Density-matrix conditions for [3]dendralene in the Hubbard model

The molecule is C₆H₈, with the SMILES C=CC(=C)C=C. Its six carbons, numbered in that order, have one π orbital each, and the five bonds are 1–2–3–4, 5–6 and 3–5. The Hamiltonian is H = −Σ tᵢⱼhᵢⱼ + U Σ nᵢ↑nᵢ↓, where hᵢⱼ = Σσ (c†ᵢσ cⱼσ + h.c.) hops along a bond. The hopping tᵢⱼ is 0.9 on 2–3 and 3–5, and 1.1 on the other bonds, with U = 4.

We bound E₀, the lowest energy of this finite lattice model with six π electrons and any spin, by minimizing ⟨H⟩ under conditions that every two-electron density matrix obeys. The dual solutions are verified in interval arithmetic.

Bounds are rounded outwards (lower ones down, upper ones up, after a tiny safety margin that can shift even round values). Gaps, gains and their percentages come from the printed numbers.

The Hückel levels are ±1.907, ±1.100 and ±0.634, so six free electrons close a shell below a gap of 1.268. The best determinant found, which breaks spin symmetry with |n↑ − n↓| up to 0.85, gives E₀ ≤ −2.4827 and a Lanczos vector of spin 0 over 400 determinants gives E₀ ≤ −3.3575, a correlation energy of 0.8748.

Averaged over spin rotations and the symmetry (1↔6, 2↔5), the one- and two-electron density matrices have 204 distinct entries, which fix ⟨H⟩ and are tied by ⟨Σnᵢ⟩ = 6 and ⟨c†c(Σnᵢ − 6)⟩ = 0. Condition D asks for ⟨A†A⟩ ≥ 0 for every combination A of products cc, which gives blocks of 21 singlet and 15 triplet pairs. Alone, it lets all 15 electron pairs take the ground state of two electrons with the one-body terms divided by 5. That energy is at least −0.6251 for a singlet and −0.6015 for a triplet, so E₀ ≥ 15×(−0.6251) = −9.3765. This puts 4.83 electrons in one orbital.

Q does the same for c†c†, and G for c†c less a constant, with 36 charge and 36 spin operators. T1 and T2 ask for ⟨A†A + AA†⟩ ≥ 0 with A made of ccc or of c†cc, in which three-electron terms cancel; T2 has 216 spin-½ and 90 spin-3/2 operators. Symmetry splits the blocks further.

conditions | largest block | seconds | E₀ ≥ | gap/correlation energy
DQ | 13 | 0.1 | −4.561 | 138%
DG | 20 | 0.2 | −3.465 | 12%
DQG | 20 | 0.2 | −3.4411 | 9.6%
DQG + T1 | 36 | 0.4 | −3.3696 | 1.4%
DQG + T2 terms within a bond | 22 | 0.2 | −3.4411 | 9.6%
DQG + T2 terms on any two atoms | 52 | 0.5 | −3.3723 | 1.7%
DQG + T1 + T2 | 112 | 2.4 | −3.3598 | 0.26%

The optima found violate the missing conditions by these lowest eigenvalues, for A with a unit vector of coefficients over distinct products of spin orbitals.

optimum | Q (singlet, triplet) | G (charge, spin) | T1 (spin ½, 3/2) | T2 (spin ½, 3/2)
D | −1.8, −1.8 | −3.5, −9.7 | −2.0, −2.0 | −9.7, −9.7
DQ | imposed | −0.41, −0.41 | −0.13, −0.084 | −0.50, −0.40
DG | −0.049, −0.0070 | imposed | −0.043, −0.020 | −0.063, −0.037
DQG | imposed | imposed | −0.029, −0.015 | −0.043, −0.027
DQG + T1 | imposed | imposed | imposed | −0.0072, −0.0054

A most violated T2 operator at the DQG optimum has 3%, 75% and 22% of its weight on one, two and three atoms. Of the 0.0813 that T1 and T2 gain together, T1 alone brings 88% and T2 within bonds 0%. Taking one block out of DQG lowers its unrounded bound by 0.129 for G's spin block, 0.052 for G's charge block, 0.022 for D's singlets and 0.022 for Q's singlets, and by under 0.001 for D's triplets or Q's triplets. Some of the uncertified optimal moments compare with the symmetry-averaged trial state's as follows.

moment | DQ | DQG | all five | trial state
⟨n₁↑n₁↓⟩ | 0.060 | 0.081 | 0.083 | 0.083
⟨n₂↑n₂↓⟩ | 0.060 | 0.095 | 0.099 | 0.099
⟨n₃↑n₃↓⟩ | 0.063 | 0.104 | 0.113 | 0.113
⟨n₄↑n₄↓⟩ | 0.063 | 0.077 | 0.083 | 0.084
⟨h₁₂⟩ | 1.594 | 1.381 | 1.425 | 1.427
⟨h₂₃⟩ | 0.467 | 0.623 | 0.535 | 0.529
⟨h₃₄⟩ | 1.526 | 1.283 | 1.366 | 1.370
⟨S₁·S₂⟩ | −1.091 | −0.555 | −0.575 | −0.576
⟨S₂·S₃⟩ | −0.123 | −0.150 | −0.098 | −0.095
⟨S₃·S₄⟩ | −1.010 | −0.494 | −0.526 | −0.529
natural occupation 2 | 1.831 | 1.743 | 1.744 | 1.745
natural occupation 3 | 1.831 | 1.624 | 1.667 | 1.670
natural occupation 4 | 0.169 | 0.376 | 0.333 | 0.330
natural occupation 5 | 0.169 | 0.257 | 0.256 | 0.255

As U varies, the first three rungs give these lower bounds.

U | best determinant | trial spin | E₀ ≤ | DQ | DG | DQG | last gap/correlation energy
−4 | −14.482 | 0 | −15.357 | −60.001 | −15.467 | −15.441 | 9.6%
1 | −5.7833 | 0 | −5.9258 | −6.186 | −5.9352 | −5.9332 | 5.2%
2 | −4.286 | 0 | −4.842 | −5.486 | −4.880 | −4.869 | 4.9%
4 | −2.4827 | 0 | −3.3575 | −4.561 | −3.465 | −3.4411 | 9.6%
8 | −1.294 | 0 | −1.947 | −3.497 | −2.105 | −2.090 | 22%
16 | −0.654 | 0 | −1.020 | −2.447 | −1.152 | −1.149 | 35%